First hole band in a continuum model of twisted bilayer MoTe₂ at 2.5°, with a 10 meV bias

Take a moiré period of 8.1 nm and a mass of 0.6 mₑ, rounded so that a wave p = (h, j), in reciprocal vectors 60° apart, costs 51|p|² = 51(h² + hj + j²) meV. Summing over g = (1, 0), (−1, 1), (0, −1), and with illustrative couplings, one valley's holes see −42 Σ cos(g·r + 128°) + 5 in layer 1 and −42 Σ cos(g·r − 128°) − 5 in layer 2. Tunnelling out of layer 2 multiplies by −6 Σ exp(iq·r), over q = (−1/3, −1/3), (2/3, −1/3), (−1/3, 2/3). Bloch vector k has p = k + G + K in layer 1 and k + G − K in layer 2, with K = (1/3, 1/3). G is any reciprocal vector. With bands E₁(k) ≤ E₂(k) ≤ …, bound the first one's width W and the gap Δ = min E₂ − max E₁, and test whether the band is topological.

Bounds not marked as approximate are rounded outwards (lower ones down, upper ones up), scaled squared distances up and margins down. Percentages and bounds on W and Δ come from the printed numbers.

The potential is at least −129.8 and the tunnelling at most 18 in norm, so H ≥ 51|p|² − 147.8. Using that on the waves beyond a cutoff, in the Schur complement, gives a lower matrix to set against Ritz's. At Γ and ±K, combine each wave with its turns by 120°, which takes (1, 0) to (−1, 1), and by 240°, weighted by 1, ωᵐ and ω²ᵐ, with ω = exp(2πi/3). H conserves this rotation index m, and the waves with |p|² ≤ 1/3 give these small matrices:

k | m | layer: diagonal entry | size of coupling | lowest level ≤ | with more waves
Γ | 0 | 1: 17 + 5 − 42 cos 128° ≈ 47.858; 2: 17 − 5 − 42 cos 128° ≈ 37.858 | 12 | 29.858 | [4.332, 4.333]
Γ | 1 | 1: 17 + 5 − 42 cos 248° ≈ 37.7335; 2: 17 − 5 − 42 cos 248° ≈ 27.7335 | 6 | 24.924 | [1.028, 1.029]
Γ | 2 | 1: 17 + 5 − 42 cos 8° ≈ −19.591; 2: 17 − 5 − 42 cos 8° ≈ −29.591 | 6 | −32.401 | [−57.184, −57.183]
K | 0 | 1: 17 + 5 − 42 cos 128° ≈ 47.858; 2: −5 | 6√3 | −6.969 | [−57.641, −57.640]
K | 1 | 1: 17 + 5 − 42 cos 8° ≈ −19.591 | – | −19.591 | [−47.119, −47.118]
K | 2 | 1: 17 + 5 − 42 cos 248° ≈ 37.7335 | – | 37.734 | [6.664, 6.665]
−K | 0 | 1: 5; 2: 17 − 5 − 42 cos 128° ≈ 37.858 | 6√3 | 1.990 | [−47.714, −47.713]
−K | 1 | 2: 17 − 5 − 42 cos 8° ≈ −29.591 | – | −29.591 | [−57.077, −57.076]
−K | 2 | 2: 17 − 5 − 42 cos 248° ≈ 27.7335 | – | 27.734 | [2.813, 2.814]

In the whole zone |k| ≤ 1/√3, and one lower matrix serves for all levels below −45 if the omitted waves lie higher:

waves | omitted waves at least | upper − lower for E₁ and E₂ at the corners
24 | 51(√(13/3) − 1/√3)² − 147.8 ≈ −32 | up to about 75
42 | 51(√(19/3) − 1/√3)² − 147.8 ≈ 44 | up to about 2.0
72 | 51(√(31/3) − 1/√3)² − 147.8 ≈ 207 | up to about 0.040
108 | 51(√(49/3) − 1/√3)² − 147.8 ≈ 464 | up to about 0.00031

The rotations and a mirror with complex conjugation leave 1/6 of the zone, a triangle with corners Γ = (0, 0), K′ = (2/3, −1/3) and K = (1/3, 1/3) (K′ is equivalent to −K). Cut it into cells, and let μ ≤ E₁ be the lower matrix's least eigenvalue. For any point c, μ − 51|k − c|² is concave in k, so its least value at the corners bounds the whole cell. With rounded entries, four triangles give E₁ ≥ −60.703:

corners | μ there | c | 51 × squared distance to c | least difference
Γ, (1/3, −1/6), (1/6, 1/6) | −57.184, −57.190, −57.378 | (0.17, 0.01) | 1.566, 1.481, 1.226 | −58.750
(1/6, 1/6), (1/3, −1/6), K | −57.378, −57.190, −57.641 | (0.33, 0.09) | 1.022, 3.317, 3.062 | −60.703
(1/3, −1/6), (1/2, 0), K | −57.190, −57.344, −57.641 | (0.33, 0.09) | 3.317, 1.107, 3.062 | −60.703
(1/3, −1/6), K′, (1/2, 0) | −57.190, −57.077, −57.344 | (0.5, −0.16) | 1.476, 1.476, 1.306 | −58.666

From above, freeze each cell's lowest state at its centre. Its energy is convex in k, so the corners prove E₁ ≤ −53.757:

corners | frozen state's energy there
Γ, (1/3, −1/6), (1/6, 1/6) | −55.734, −55.786, −55.900
(1/6, 1/6), (1/3, −1/6), K | −56.930, −53.780, −54.456
(1/3, −1/6), (1/2, 0), K | −53.757, −56.891, −54.477
(1/3, −1/6), K′, (1/2, 0) | −55.758, −55.597, −55.852

E₂ is bounded from below like E₁, after adding to the lower matrix a large multiple of the projector on the centre's lowest state, which has rank one. Conversely, E₁ ≤ −57.64008 at K, E₁ ≥ −57.07607 at −K and E₂ ≤ −47.71312 at −K, so Δ ≤ 9.36295 and W ≥ 0.56401. The slack is the distance to that, as a share of it. Now bisect the worst cell repeatedly, each half keeping its parent's bound if that is better. Here the corner values and distances aren't rounded.

triangles, at most | min E₁ ≥ | max E₁ ≤ | min E₂ ≥ | W ≤ | slack | time
4 | −60.607 | −53.757 | −50.424 | 6.850 | 1115% | 0.4 s
16 | −58.330 | −56.236 | −48.195 | 2.094 | 271% | 1.6 s
64 | −57.649 | −56.986 | −47.716 | 0.663 | 18% | 6.3 s
256 | −57.64017 | −57.07585 | −47.71320 | 0.56432 | 0.055% | 25 s

So 0.56401 ≤ W ≤ 0.56432 and 9.36265 ≤ Δ ≤ 9.36295 meV. The band is isolated, with Δ/W ≥ 16, and has m = 2, 0 and 1 at Γ, K and −K. Up to sign, their sum is the Chern number modulo 3, so that is a multiple of 3, perhaps zero.

As the bias (half of which is added to layer 1, and half taken from the last layer) varies from its 10 meV, these are the lowest state's m and the least margin by which it lies below the next:

bias | Γ | K | −K
0 | 2, by 2.2 | 0, by 0.57 | 0, by 0.57
5 | 2, by 5.4 | 0, by 5.5 | 1, by 4.3
15 | 2, by 15 | 0, by 15 | 1, by 14
40 | 2, by 39 | 0, by 40 | 1, by 39
80 | 2, by 60 | 0, by 66 | 1, by 60

So bands 1 and 2 touch at −K between 0 and 5.